Free energy of a mixed-spin Heisenberg cluster of seven sites

Quantum spins a, b, d, e, f, g of size 1/2 and c of size 2 have H = ΣJ S·S′ = −2 (a·b + a·d + a·e) + b·c + c·d + c·e + c·f + c·g. With ħ and Boltzmann's constant 1, bound F = −T ln Z at T = 2.

Bounds are rounded outwards (lower ones down, upper ones up), and the gaps between them come from the printed numbers.

There are 2⁶ × 5 = 320 states. With X = S(S + 1) = 3/4 and 6, the means mₙ of Hⁿ over them are m₁ = 0, m₂ = ΣJ²XX′/3 = (3×4×(3/4)² + 5×(3/4)×6)/3 = 39/4 and, with no triangles, m₃ = −ΣJ³XX′/6 = −(−3×8×(3/4)² + 5×(3/4)×6)/6 = −3/2. Exact integer traces give the next ones as 4311/16, −1695/16, 706371/64, −278145/32.

Adding angular momenta, −2 a·(b + d + e) ≥ −3/2 and c·(b + d + e + f + g) ≥ −7, so H ≥ −17/2. Likewise −2 a·(b + d + e) ≤ 5/2 and c·(b + d + e + f + g) ≤ 5, so H ≤ 15/2.

Z/320 is the mean over the spectrum of φ(x) = exp(−(1/2)x), whose derivatives alternate in sign. A Gauss, Radau or Lobatto rule replaces the spectrum by a few weighted nodes with the same first K moments. It fixes none, one or both of those two ends as nodes, and the others are the roots of an orthogonal polynomial. By Hermite's remainder it overestimates Z if it has a node at −17/2, and otherwise underestimates it.
K = 2: Radau gives (39/328) φ(−17/2) + (289/328) φ(39/34) ≈ 8.336 + 0.497, so F ≥ −15.894.
   Radau gives (75/88) φ(−13/10) + (13/88) φ(15/2) ≈ 1.633 + 0.003, so F ≤ −12.521.
K = 3: Lobatto gives 0.06442 φ(−17/2) + 0.8453 φ(−11/72) + 0.09023 φ(15/2) ≈ 4.516 + 0.912 + 0.002, so F ≥ −14.921.
   Gauss, from the roots of 52x² + 8x − 507, gives 0.4877 φ((−2 − √6595)/26) + 0.5123 φ((−2 + √6595)/26) ≈ 2.416 + 0.112, so F ≤ −13.391.
K = 4: Radau, from the roots of 3182x² − 7405x − 21969, gives 0.033431 φ(−17/2) + 0.62953 φ(−1.710) + 0.33704 φ(4.037) ≈ 2.344 + 1.480 + 0.045, so F ≥ −14.243.
   Radau, from the roots of 826x² + 2449x − 5035, gives 0.29610 φ(−4.3623) + 0.65342 φ(1.3974) + 0.05048 φ(15/2) ≈ 2.6224 + 0.3249 + 0.0012, so F ≤ −13.699.
K = 5: Lobatto, from the roots of 135308x² + 78758x − 874047, gives 0.02106 φ(−17/2) + 0.4367 φ(−2.849) + 0.5051 φ(2.267) + 0.03710 φ(15/2) ≈ 1.476 + 1.815 + 0.163 + 0.001, so F ≥ −14.017.
   Gauss, from the roots of x³ + 0.28632x² − 27.591x − 1.2916, gives 0.1698 φ(−5.375) + 0.6466 φ(−0.04679) + 0.1836 φ(5.135) ≈ 2.495 + 0.662 + 0.014, so F ≤ −13.844.
K = 6: Radau, from the roots of x³ − 3.20086x² − 19.4754x + 22.7844, gives 0.0151036 φ(−17/2) + 0.303713 φ(−3.7082) + 0.568879 φ(1.0484) + 0.112304 φ(5.8606) ≈ 1.059 + 1.939 + 0.337 + 0.006, so F ≥ −13.950.
   Radau, from the roots of x³ + 4.5438x² − 14.967x − 27.244, gives 0.09409 φ(−6.242) + 0.5215 φ(−1.406) + 0.3555 φ(3.104) + 0.02892 φ(15/2) ≈ 2.133 + 1.053 + 0.075 + 0.001, so F ≤ −13.901.

Twenty traces took 0.04 s. Gaps are relative to −T ln 320 − F, which is 2.39 at the last row's midpoint, and K = 11 is skipped.
K | F ≥ | F ≤ | gap
6 | −13.950 | −13.901 | 2.1%
7 | −13.930 | −13.917 | 0.54%
8 | −13.9249 | −13.9223 | 0.11%
9 | −13.92391 | −13.92341 | 0.021%
10 | −13.923704 | −13.923615 | 0.0037%
12 | −13.9236622 | −13.9236600 | 9.2×10⁻⁵%
For the lower bound at K = 6, the bond-by-bond floor −9 gives −13.958, and the floor −8.27 from a certified diagonalization gives −13.946.

The susceptibility has χT = tr M²e^(−H/T)/Z, with M = ΣSᶻ. The same rules bound that trace, on the spectrum weighted by M², and it is divided by the opposite bound on Z. The mean of M² over all states is ΣX/3 = 7/2, that of M²H is (2/9)ΣJXX′ = 17/4, and higher powers of H give 269/8, 1571/16, 29453/32, 238157/64. With K = 12:
T | F ≥ | F ≤ | χT ≥ | χT ≤
8 | −46.759 | −46.758 | 2.971 | 2.972
4 | −24.296 | −24.295 | 2.477 | 2.478
2 | −13.924 | −13.923 | 1.714 | 1.715
1 | −9.970 | −9.968 | 1.046 | 1.050
1/2 | −8.89 | −8.83 | 0.65 | 0.84